A two-dimensional donor with Rashba coupling

In effective atomic units, H = ½p² + 2(σ_xp_y − σ_yp_x) − 1/r, with Pauli matrices σ. Enclose E, the lowest level with J_z = L_z + σ_z/2 = 3/2, in the 2D continuum.

Bounds are rounded outwards (lower ones down, upper ones up), and each ε up to which W ≥ 0 is proved is rounded down. Gaps and percentages come from the printed numbers.

Without the attraction, H₀ has the lowest band ½p² − √((2p_y)² + (2p_x)²). Its minimum is at |p| = 2, where the energy is E₀ = −2²/2 = −2.

Absorbing the coupling into a matrix gauge field costs at most (4 + 4)/2, so the diamagnetic inequality gives E ≥ −2 − 4 = −6. Giving 0.125p² to the attraction puts its lowest level in this sector, n = 3/2, at −(2/9)/0.25. Then the band of H₀ − 0.125p² starts at −2²/1.5 = −8/3. Together, E ≥ −3.5556. From above, the trial function r e^(−λr) with n, m, spin = 3/2, 1, ↑ has ⟨H⟩ = 0.5λ² − (2/3)λ, and λ = 0.67 gives E ≤ −0.2222.

To prove E ≥ ε, show that H − ε has no negative eigenvalue. For a share t of the kinetic energy, write H − ε = [t(p² + λ²)/2 − 1/r] + W. The bracket is diagonal in the Sturmians, which are Coulomb functions with the common exponent λ and ⟨1/r⟩ = 1. Its entries are tλn − 1, with n = radial nodes + |m| + ½, so only the first few are negative. If W ≥ 0, then W ≥ WP(PWP)⁻¹PW for any projector P (Aronszajn), and with P on a few Sturmians that leaves a finite matrix. For one function φ, with w = ⟨s, Wφ⟩ on each Sturmian s, the determinant changes sign, so that one negative eigenvalue is lifted, if ⟨φ, Wφ⟩ + Σw²/(tλn − 1) < 0. Sturmians left out of a table have w = 0.

Take t = 0.21, λ = 2.5 and ε = −3.19. Then the band of H₀ − 0.105p² starts at −2²/1.58 = −200/79. That is at least ε + tλ²/2 = −2.53375, so W ≥ 0. For the single Sturmian φ with n, m, spin = 3/2, 1, ↑,
  Wφ = [2.9625/r + 0.065 + 2(σ_xp_y − σ_yp_x)]φ.
The table has each operator's element between s and φ at λ = 1. By scaling, w is their sum with the weights 0.065/2.5 = 0.026 and 2, plus 2.9625 for s = φ.
s (n, m, spin) | overlap | σ_xp_y − σ_yp_x | w | tλn − 1 | w²/(tλn − 1)
3/2, 1, ↑ | 3/2 | 0 | 3.002 | −0.2125 | −42.41
5/2, 1, ↑ | −√3/2 | 0 | −0.02252 | 0.3125 | 0.0016
5/2, 2, ↓ | 0 | √3 | 3.464 | 0.3125 | 38.40
The last column and ⟨φ, Wφ⟩ = 3.002 add up to −1.0 < 0. That lifts the bracket's only negative entry, so E ≥ −3.19.

A mixture φ = Σ c·s does better, at t = 0.23, λ = 2 and ε = −3.11. Then the band of H₀ − 0.115p² starts at −2²/1.54 = −200/77. That covers ε + tλ²/2 = −2.65. With ⟨X⟩ for ⟨s, Xφ⟩ at λ = 2,
  w = ⟨s, Wφ⟩ = 1.54·n·c + 1.11⟨1⟩ + 2⟨σ_xp_y − σ_yp_x⟩.
s (n, m, spin) | c | ⟨1⟩ | ⟨σ_xp_y − σ_yp_x⟩ | w | tλn − 1 | w²/(tλn − 1)
3/2, 1, ↑ | 15 | 10.82 | −15.59 | 15.48 | −0.31 | −773.0
5/2, 1, ↑ | 1 | −5.245 | 0 | −1.972 | 0.15 | 25.93
5/2, 2, ↓ | −9 | −11.250 | 25.981 | 4.825 | 0.15 | 155.2
7/2, 1, ↑ | 0 | −0.7071 | 6.364 | 11.94 | 0.61 | 233.7
7/2, 2, ↓ | 0 | 5.031 | 2.236 | 10.06 | 0.61 | 165.9
Here Σ cw = 186.8 and the last column sums to −192.3. Their total is negative, so E ≥ −3.11.

Now P takes all Sturmians with n ≤ N. The upper bound is Rayleigh–Ritz's in the same shells, with its own λ, and both are checked in interval arithmetic.
N | functions | λ | t | lower | upper | gap/binding | seconds, given λ
3/2 | 1 | 2.5 | 0.21 | −3.19 | −0.2 | 3.2 | 0.008
5/2 | 3 | 2.5 | 0.19 | −3.07 | −2.70 | 0.39 | 0.007
7/2 | 5 | 2.4 | 0.185 | −2.989 | −2.83 | 0.17 | 0.008
11/2 | 9 | 2.4 | 0.178 | −2.9470 | −2.928 | 0.020 | 0.009
15/2 | 13 | 2.4 | 0.177 | −2.94112 | −2.9390 | 0.0023 | 0.009
21/2 | 19 | 2.4 | 0.177 | −2.940404 | −2.940341 | 6.7e-5 | 0.009
29/2 | 27 | 2.4 | 0.177 | −2.94037982 | −2.94037924 | 6.2e-7 | 0.01
The binding energy obeys 0.94037924 ≤ E₀ − E ≤ 0.94037982, and relative gaps use its lower end. The earlier lower bounds fall short of the best upper one by 325% (diamagnetic inequality), 65% (shared kinetic energy), 27% (one-function projection) and 18% (mixture).

Perturbation theory from −2/9 adds −8 (|m| = 2) at second order. Its total, −8.22, is below the best lower bound by 561% of the binding energy.

At N = 21/2 and λ = 2.4, a small t leaves more Sturmians with tλn < 1, and a large t makes W ≥ 0 fail sooner:
t | 1/(tλ) | W ≥ 0 is proved up to ε = | lower
0.02 | 20.8 | −2.0985 | none found
0.04 | 10.4 | −2.1986 | −2.9469
0.1 | 4.17 | −2.5103 | −2.94055
0.177 | 2.35 | −2.9399 | −2.940404
0.35 | 1.19 | −4.0850 | −4.09

The best Ritz function's moments (uncertified), with the first trial's in brackets, are ⟨1/r⟩ ≈ 1.20 (0.447), ⟨r⟩ ≈ 1.03 (2.99), ⟨σ_xp_y − σ_yp_x⟩ ≈ −2.34 (0) and ⟨σ_z⟩ ≈ 0.0564 (1.00). The weights of abs(m) = 1 and 2 are 0.5282 and 0.4718.

Other levels, bounded the same way:
sector | level | lower | upper | level − E ≥ | ≤
J_z = 1/2 | 1 | −5.03908 | −5.03907 | −2.09871 | −2.09869
J_z = 5/2 | 1 | −2.58956 | −2.58955 | 0.35081 | 0.35083

The sector's lowest level of H + g(σ_xp_y − σ_yp_x) is concave in g, and its slope is the mean ⟨σ_xp_y − σ_yp_x⟩. So the chords between lower bounds at ±g and E ≤ −2.94037924 enclose that mean.
g | lower at g | lower at −g | mean ≥ | ≤
0.6 | −4.51730210 | −1.71013219 | −2.63 | −2.05
0.06 | −3.08242781 | −2.80179926 | −2.368 | −2.309
0.006 | −2.95442857 | −2.92636588 | −2.3416 | −2.3355